Seven neutrons in the 0i13/2 shell with an attraction in J = 12 pairs alone: bounds on the lowest I = 23/2 level

Seven neutrons occupy one j = 13/2 orbit, a finite basis of 14 states. In MeV,
H = −n₁₂,
where n_J counts the pairs of angular momentum J = 0, 2, …, 12. The lowest level thus has as many J = 12 pairs as its quantum numbers permit. Bound E, the lowest of the ten levels with total spin I = 23/2.

Bounds are rounded outwards (lower ones down, upper ones up), and the certificate's collected terms down. Gaps and percentages come from the printed numbers.

⟨H⟩ depends only on the mean n_J ≥ 0, so minimizing it under any conditions that every state obeys bounds E from below. There are 7·6/2 = 21 pairs, so E ≥ 21·(−1) = −21. Written as a sum over pairs, I² fixes X = 6 n₂ + 20 n₄ + 42 n₆ + 72 n₈ + 110 n₁₀ + 156 n₁₂ at I(I + 1) + 7·5·j(j + 1) = 575/4 + 6825/4 = 1850. These sum rules give −11.86, at n₀ = 713/78 and n₁₂ = 925/78.

The square of the rank-k multipole operator (k = 2, …, 13) can't be negative. Recoupled into pairs, it is G_k = 7 + 2 Σ R_k(J) n_J ≥ 0, with R_k(J) = −14{13/2 13/2 J; 13/2 13/2 k} (a 6j symbol). With v particles unpaired (the seniority), the quasi-spin Casimir gives n₀ = (7 − v)(9 − v)/28. The levels divide into 1 with v = 3, 5 with v = 5 and 4 with v = 7, so n₀ ≤ 6/7.

Of these 13 inequalities the minimum violates seven. Each step imposes the violated one that raises the bound most. Only the closest runners-up are named, and bounds come from the unrounded minima.
1. G₃ = 7 − (48620 n₀ + 31603 n₂ + 2105 n₄ − 19994 n₆ − 16654 n₈ + 10725 n₁₀ + 17303 n₁₂)/24310 is −19.7 there. Imposing G₃ ≥ 0 gives E ≥ −10.30, at n₄ ≈ 9.33, n₆ ≈ 1.38 and n₁₂ ≈ 10.29. In its place, G₁₃ (which was −11) would give −10.80, G₅ (which was −21) would give −11.06 and n₀ ≤ 6/7 would give −11.53.
2. G₄ = 7 + (7956 n₀ + 3519 n₂ − 2263 n₄ − 3006 n₆ + 1494 n₈ + 2349 n₁₀ − 3861 n₁₂)/3978 is −9.34 there. Imposing G₄ ≥ 0 gives E ≥ −9.42, at n₀ ≈ 3.42, n₆ ≈ 6.87, n₈ ≈ 1.29 and n₁₂ ≈ 9.41. In its place, G₆ (which was −4.1) would give −10.17 and G₁₂ (which was −2.7) would give −10.17.
3. G₅ = 7 − (184756 n₀ + 39083 n₂ − 81415 n₄ − 2886 n₆ + 64614 n₈ − 60159 n₁₀ + 73931 n₁₂)/92378 is −8.06 there. Imposing G₅ ≥ 0 gives E ≥ −8.80, at n₂ ≈ 2.57, n₄ ≈ 4.69, n₈ ≈ 4.61, n₁₀ ≈ 0.335 and n₁₂ ≈ 8.80. In its place, n₀ ≤ 6/7 would give −9.25.
4. G₆ = 7 + (41990 n₀ − 969 n₂ − 15865 n₄ + 13521 n₆ − 3489 n₈ − 2425 n₁₀ − 10153 n₁₂)/20995 is −1.72 there. Imposing G₆ ≥ 0 gives E ≥ −8.70, at n₀ ≈ 1.19, n₂ ≈ 0.439, n₄ ≈ 5.79, n₈ ≈ 4.26, n₁₀ ≈ 0.619 and n₁₂ ≈ 8.70.
5. G₉ = 7 − (193154 n₀ − 96577 n₂ + 74727 n₄ − 68471 n₆ + 59179 n₈ + 38051 n₁₀ + 2171 n₁₂)/96577 is −2.5 there. Imposing G₉ ≥ 0 gives E ≥ −8.69, at n₀ ≈ 0.805, n₂ ≈ 1.24, n₄ ≈ 5.10, n₆ ≈ 0.405, n₈ ≈ 4.09, n₁₀ ≈ 0.672 and n₁₂ ≈ 8.68. In its place, n₀ ≤ 6/7 would give −8.69.
Now all 13 hold. For a certificate, subtract the conditions with rounded multipliers, collect terms, and give all 21 pairs the lowest coefficient:
H ≥ H − 0.2152 G₃ − 0.3007 G₄ − 0.2129 G₅ − 0.07196 G₆ − 0.00479 G₉ + 0.003014 (X − 1850)
≥ −11.2148 + 0.1204 n₀ + 0.1204 n₂ + 0.1204 n₄ + 0.1204 n₆ + 0.1204 n₈ + 0.1204 n₁₀ + 0.1205 n₁₂
≥ −11.2148 + 21·0.1204 ≥ −8.69.
Leaving out one group at a time, the linear program falls to −11.53 without the odd-rank G_k and to −10.30 without the even-rank G_k, and can spare seniority.

Trial states in this sector bound E from above. The one of seniority 3, with n_J ≈ 0.86, 0.92, 1.80, 3.20, 4.09, 4.36, 5.77, gives E ≤ −5.76. One of greatest G₂, with n_J ≈ 0.29, 1.53, 3.01, 2.64, 3.17, 3.83, 6.54, gives E ≤ −6.54. The best I = 23/2 vector in 63 determinants (30 ms), with n_J ≈ 0.29, 1.45, 3.02, 2.62, 3.44, 3.59, 6.59, gives E ≤ −6.58. The best vector's excess of 2.11 MeV over −8.69 comes from the certificate's terms (multiplier times value in the unrounded state), led by 0.2129·3.21 for G₅ (32%), 0.3007·2.19 for G₄ (31%), 0.2152·2.52 for G₃ (26%) and 0.07196·2.74 for G₆ (9%). The other 2% is rounding and smaller terms.

For O of the form a†a†a† (T1) or a†a†a (T2), the three-body terms of O†O + OO† ≥ 0 cancel, which leaves 34 matrix conditions on the n_J, of size ≤ 7. Step 5 violates 23, above all T2 at rank 7/2. That one implies n₀ + 8 n₂ + 26 n₄ + 35 n₆ + 12 n₈ + 114 n₁₀ − 85 n₁₂ ≥ 0, where step 5 has −455, and this cut alone gives −7.65. With all 34, a minimum (uncertified) has n_J ≈ 0.01, 2.67, 2.09, 3.18, 2.57, 3.52, 6.96.
conditions | E ≥ | gap | time
sum rules | −11.86 | 652% | <1 ms
linear program | −8.69 | 260% | 2 ms
+ T1 | −7.25 | 83% | 10 ms
+ T2 | −6.97 | 48% | 40 ms
Gaps to the upper bound are shares of the 0.81 MeV of binding below −5.77, the mean energy of all states. So −6.97 ≤ E ≤ −6.58 MeV, with the lower bound from the T2 row, whose own certificate isn't printed.

Adding ⟨H⟩ ≤ −6.58 and extremizing each n_J encloses its mean in the true lowest state.
J | linear program | + T1, T2
0 | 0.00 to 0.86 | 0.00 to 0.86
2 | 0.00 to 4.15 | 0.47 to 2.93
4 | 0.00 to 6.46 | 0.75 to 4.19
6 | 0.00 to 7.25 | 1.67 to 5.47
8 | 0.00 to 8.04 | 1.99 to 4.62
10 | 0.49 to 5.53 | 3.07 to 4.38
12 | 6.58 to 8.69 | 6.58 to 6.97